Onsager's lower bound for Hs²⁰⁺

The hassium ion Hs²⁰⁺ has 88 electrons and a fixed nucleus, with H = Σᵢ(−½∇ᵢ² − 108/rᵢ) + W (continuum, nonrelativistic, atomic units), where W sums 1/rᵢⱼ over 3828 pairs. Bound its lowest energy E by replacing W with a one-electron potential.

Bounds are rounded outwards (lower ones down, upper ones up). Gaps and percentages come from the printed numbers.

The Hartree–Fock determinant [Xe] 4f¹⁴ 5d¹⁰ 5f¹⁰ ⁵I gives E ≤ −37420. Its repulsion, 12526, is a spherical Hartree energy of 13072 less X = 546 for exchange and self-interaction. Dropping W leaves hydrogenic shells with 2, 8, 18, 32 and 28 electrons, so E ≥ −108²(2/2 + 8/8 + 18/18 + 32/32 + 28/50) ≥ −53188.

Smear each electron into a unit cloud ∝ exp(−|x − xᵢ|²/s²). By Newton's theorem two clouds repel by at most 1/rᵢⱼ, and the 88 clouds minus any screening charge σ have positive Coulomb energy, a square that we drop. If σ is a sum of Gaussians with charges q and radii a,

W ≥ Σᵢu(rᵢ) − D,  u(r) = Σq erf(r/√(a² + s²))/r − 1/(√(2π)s),  D = ΣΣqq′/√(π(a² + a′²)).

The electrons are now independent, so E is at least the sum of the 88 lowest levels of −½∇² − 108/r + u, less D. One Gaussian, with q = 71.5, a = 0.18 and s = 0.046, makes u = 71.5 erf(r/√0.034516)/r − 1/(0.046√(2π)) and D = 71.5²/(0.18√(2π)) ≤ 11330.52. Sturm counts bound the levels from below, per electron: 1s² −5407.50, 2s² −1046.93, 2p⁶ −1042.88, 3s² −287.25, 3p⁶ −280.04, 3d¹⁰ −264.65, 4s² −100.81, 4p⁶ −95.00, 4d¹⁰ −82.43, 4f¹⁴ −60.64, 5s² −56.46, 5p⁶ −53.93, 5d¹⁰ −48.82, 5f¹⁰ −41.02, so E ≥ −27847.16 − 11330.52 ≥ −39178.

Mean radii run from 0.014 to 0.68, so let each electron take, at each r, the allowed s that makes u largest. Each row refits the parameters (the first four rows start from the later ones), and its gap is measured from −37420.

Gaussians in σ | total charge | allowed widths | E ≥ | gap | gap/X | seconds
1 | 71.5 | 0.046 | −39178 | 1758 | 3.22 | 0.8
5 | 88 | 0.037 | −38512 | 1092 | 2.00 | 0.5
4 | 88.1 | 0.022, 0.073 | −38142 | 722 | 1.32 | 0.8
5 | 87.8 | 0.017, 0.041, 0.11 | −38046 | 626 | 1.15 | 1
1 | 70.2 | all | −38873 | 1453 | 2.66 | 0.5
2 | 82.2 | all | −38066 | 646 | 1.18 | 0.6
3 | 86.9 | all | −37965 | 545 | 0.998 | 2
4 | 87.6 | all | −37950 | 530 | 0.971 | 2
5 | 87.8 | all | −37949 | 529 | 0.969 | 3

Of the first row's gap, more Gaussians alone remove 38%, free widths alone 17%, and both 70%.

With the single width 0.037, (q, a) = (0.8, 0.035), (4.1, 0.045), (13, 0.079), (32.6, 0.19), (37.5, 0.51) gives D ≤ 12457.81 and, per electron, the lower bounds 1s² −5309.48, 2s² −983.46, 2p⁶ −970.41, 3s² −275.16, 3p⁶ −264.22, 3d¹⁰ −239.55, 4s² −92.36, 4p⁶ −86.49, 4d¹⁰ −74.26, 4f¹⁴ −56.12, 5s² −39.84, 5p⁶ −37.25, 5d¹⁰ −32.23, 5f¹⁰ −25.70, so E ≥ −26053.90 − 12457.81 ≥ −38512.

The last row's (q, a) = (1.6, 0.013), (4.9, 0.035), (13.4, 0.083), (32, 0.2), (35.9, 0.51) gives D ≤ 12939.73 (the unrounded sum of self-energies near 78.6, 274, 863, 2043, 1008 and cross terms near 237, 288, 288, 127, 823, 871, 388, 2234, 1051, 2366). At a few radii, with one term for each Gaussian and the smeared electron's self-energy last, adding the terms as rounded:

r | best s | u(r) | screened charge 108 − ru
0.01 | 0.0098 | 98 + 148 + 180 + 180 + 79 − 41 = 644 | 101.6
0.03 | 0.016 | 51 + 119 + 172 + 179 + 79 − 25 = 575 | 90.8
0.1 | 0.034 | 16.0 + 48.8 + 118.6 + 164.6 + 78.3 − 11.7 = 414.6 | 66.5
0.3 | 0.081 | 5.3 + 16.3 + 44.7 + 101.4 + 70.4 − 4.9 = 233.2 | 38.0
1 | 0.32 | 1.60 + 4.90 + 13.40 + 31.99 + 35.22 − 1.25 = 85.86 | 22.1

Its lowest levels, beside those of the bare nucleus:

subshell | electrons | −108²/2n² | level ≥ | running sum
1s | 2 | −5832 | −5201.18 | −10402.36
2s | 2 | −1458 | −952.03 | −12306.42
2p | 6 | −1458 | −928.58 | −17877.90
3s | 2 | −648 | −267.55 | −18413.00
3p | 6 | −648 | −255.22 | −19944.32
3d | 10 | −648 | −231.64 | −22260.72
4s | 2 | −365 | −86.42 | −22433.56
4p | 6 | −365 | −80.30 | −22915.36
4d | 10 | −365 | −68.63 | −23601.66
4f | 14 | −365 | −52.15 | −24331.76
5s | 2 | −233 | −32.60 | −24396.96
5p | 6 | −233 | −29.88 | −24576.24
5d | 10 | −233 | −24.87 | −24824.94
5f | 10 | −233 | −18.34 | −25008.34

So E ≥ −25008.34 − 12939.73 ≥ −37949, and the gap of 529 is 1.4% of the upper bound's size and 4.2% of the repulsion. Deleting each Gaussian in turn, without refitting, costs 74, 341, 1208, 2701 and 1128.

Evaluating each step in the determinant splits the gap (uncertified):

source | first row | last row
smearing | 701 | 229
square: clouds about their spherical mean | 419 | 294
square: that mean minus σ | 554 | 1
the rest: orbital relaxation, mesh and rounding | 84 | 5

The hole energy, u minus the potential of σ, stands in for exchange. Per electron:

orbital | ⟨r⟩ | s there | exchange | hole energy | ratio
1s | 0.014 | 0.011 | −38.2 | −58.7 | 1.5
2s | 0.058 | 0.023 | −16.2 | −28.1 | 1.7
2p | 0.049 | 0.021 | −16.2 | −31.1 | 1.9
3s | 0.14 | 0.043 | −8.58 | −15.5 | 1.8
3p | 0.14 | 0.043 | −8.45 | −16.3 | 1.9
3d | 0.12 | 0.038 | −8.34 | −17.2 | 2.1
4s | 0.30 | 0.081 | −4.71 | −8.64 | 1.8
4p | 0.29 | 0.079 | −4.56 | −8.82 | 1.9
4d | 0.28 | 0.076 | −4.32 | −8.95 | 2.1
4f | 0.26 | 0.071 | −3.96 | −9.06 | 2.3
5s | 0.58 | 0.16 | −2.39 | −4.49 | 1.9
5p | 0.59 | 0.16 | −2.24 | −4.43 | 2.0
5d | 0.62 | 0.17 | −1.95 | −4.21 | 2.2
5f | 0.68 | 0.19 | −1.57 | −3.74 | 2.4

Summed over the determinant's electrons, hole energies overshoot exchange by 41, 113, 150, 151 and 62 in shells n = 1, 2, 3, 4 and 5. The gap is 31 times the 5f orbital's binding energy, 17.3, far too coarse for ionization energies.